Finite-size gap criteria for a qutrit chain with a matrix-product ground state

On an infinite chain with the states |0⟩, |1⟩, |2⟩, Ω has amplitudes ⋯A(s₁)A(s₂)⋯, where
A(0) = [[1,−2], [1,0]]
A(1) = [[1,1], [0,−1]]
A(2) = [[0,0], [1,2]]
In H = Σhᵢ, each h projects 2 adjacent sites on the kernel of their density matrix in Ω. Bound the bulk gap Δ.

All bounds are rounded outwards (lower ones down, upper ones up). The percentage width comes from the printed bounds.

The entries of A(s₁)A(s₂) give the 2-site states that occur in Ω:
(1,1): −|00⟩ + |01⟩ − 2|02⟩ + 2|10⟩ + |11⟩ + |12⟩
(1,2): −2|00⟩ + 3|01⟩ − 4|02⟩ − 2|10⟩ + 2|12⟩
(2,1): |00⟩ + |01⟩ − |10⟩ − |12⟩ + 3|20⟩ + |21⟩ + 2|22⟩
(2,2): −2|00⟩ + |01⟩ + |11⟩ − 2|12⟩ − 2|20⟩ − |21⟩ + 4|22⟩
They span 4 of 9 dimensions. Products of length 2 span all 2×2 matrices and 3 sites have exactly 4 zero-energy states. So on any longer stretch those differ only by their end indices, and Ω is the infinite chain's only one. The range of h is the orthogonal complement, spanned by these vectors:
|02⟩ + 2|12⟩ + |22⟩
|00⟩ − 2|01⟩ − 2|02⟩ − |11⟩ − |21⟩ + |22⟩
2|01⟩ + |02⟩ + |10⟩ − 2|11⟩ − |20⟩ + 2|21⟩
|00⟩ − 2|01⟩ − |02⟩ − |10⟩ + 2|11⟩ + |12⟩ − |20⟩ + 2|21⟩ + |22⟩
3|00⟩ + 2|01⟩ + |11⟩ − 2|20⟩ + |21⟩

H² is H plus anticommutators, and only those of overlapping terms can be negative. Projectors obey {h₁,h₂} ≥ −c(h₁ + h₂), where c² is the largest eigenvalue x < 1 of h₁h₂. Its distinct blocks with such an x above 0:
On the 27 states connected to |000⟩ h₁ and h₂ have ranks 15 and 15; x = 0.6924
So c ≤ 0.833: H² ≥ (1 − 2c)H has coefficient −0.666 and fails.

Finite-size criteria. Let εₘ be the least nonzero level of m consecutive terms. Here ε₅ ≥ 0.1450, so for weights wⱼ the translates of (Σwⱼhⱼ)² sum to at least ε₅(Σwⱼ)²H/5, by Cauchy–Schwarz. That sum counts the products of terms n apart with weight qₙ = Σwⱼwⱼ₊ₙ. Compared with q₁H², it lacks only products of commuting terms, which are ≥ 0, and h² = h bounds its excess.
Knabe's flat weights: w = (1, 1, 1, 1, 1), q = (5, 4, 3, 2, 1), so 4H² + H ≥ (5²/5)·0.1450H, which is empty unless ε₅ > 1/5.
Gosset and Mozgunov's j(m + 1 − j): w = (5, 8, 9, 8, 5), q = (259, 224, 154, 80, 25), so 224H² + 35H ≥ (35²/5)·0.1450H, and Δ ≥ 0.00234.

The transfer map E(X) = ΣA(s)XA(s)ᵀ is [[2,−1,−1,5], [1,−1,−2,−1], [1,−2,−1,−1], [2,2,2,5]] on X₁₁,X₁₂,X₂₁,X₂₂. From (x − 1)(x − 7)(x² + 3x + 6) = 0 its top eigenvalue is λ = 7, with left eigenvector L = [[6,2], [2,13]] and right R = diag(1, 1). The next in modulus is 2.449e^(±0.71πi), so the correlation length is 0.952.

One site has density matrix [[47,0,7], [0,21,−20], [7,−20,65]]/133. A single mode Σₓe^(ikx)(Oₓ − ⟨O⟩)Ω is orthogonal to Ω, so Δ is at most its energy f/S, where f and S are the Fourier sums over all x of ⟨O₀†HOₓ⟩ and of the connected Cₓ = ⟨O₀†Oₓ⟩. Cₓ and S come from unrounded values:
O | ⟨O⟩ | C₀, C₁, C₂ | f | k | S | Δ ≤
|0⟩⟨0| | 47/133 | 0.229, −0.00995, −0.0139 | 0.167 + 0.0317 cos k | 2π/3 | 0.269 | 0.562
|0⟩⟨1| | 0 | 3/19, −39/931, 30/6517 | 0.1708 − 0.03545 cos k | π | 257/1064 | 0.854
|0⟩⟨2| | 1/19 | 0.486, 27/17689, 0.0387 | 0.504 + 0.0869 cos k | π | 0.567 | 0.736
|1⟩⟨0| | 0 | 47/133, −39/931, 30/6517 | 0.512 − 0.0532 cos k | π | 465/1064 | 1.30
|1⟩⟨1| | 3/19 | 48/361, −80/17689, 0.00162 | 0.189 + 0.0161 cos k | π | 328/2261 | 1.20
|1⟩⟨2| | −20/133 | 0.466, −0.0108, −0.0139 | 0.608 − 0.000697 cos k | 2π/3 | 0.496 | 1.23
|2⟩⟨0| | 1/19 | 886/2527, 27/17689, 0.0387 | 0.33167 + 0.021578 cos k | π | 0.43134 | 0.719
|2⟩⟨1| | −20/133 | 0.135, −0.0108, −0.0139 | 0.1363 − 0.01179 cos k | π/2 | 0.1627 | 0.838
|2⟩⟨2| | 65/133 | 0.250, 0.0404, −0.0294 | 0.2183 + 0.08889 cos k | 2π/3 | 0.2559 | 0.680
Optimizing a plane wave of one tensor B that replaces the A's on 1, 2, 3, 4, 5 sites (8, 24, 72, 216, 648 parameters, 2 s) gives Δ ≤ 0.153, 0.1438, 0.1434, 0.1434, 0.1434 at k = 13π/16.

The lower bounds from each length follow, except Knabe's, which is never positive. A semidefinite program also finds a γ for which H² − γH splits into positive m-term pieces and positive distant products, so Δ ≥ γ.
m | largest matrix | εₘ ≥ | Gosset–Mozgunov | unknowns in the program | γ | seconds
2 | 27 | 0.1679 | none | 15 | 0.00207 | 0.02
3 | 81 | 0.1501 | none | 276 | 0.133 | 0.1
4 | 243 | 0.1465 | none | 3003 | 0.1413 | 11
5 | 729 | 0.1450 | 0.00234 | – | not run | 0.5

So 0.1413 ≤ Δ ≤ 0.1434, a width of 1.5% of the upper bound.

Multiplying A(2) by t and rebuilding h gives these brackets, from γ on 3 terms and B on 4 sites:
t | correlation length | Δ
1/3 | 1.42 | 0 to 0.00661
1/2 | 1.33 | 0 to 0.0258
1 | 0.952 | 0.133 to 0.144
2 | 0.523 | 0.261 to 0.263
3 | 0.379 | 0.293 to 0.294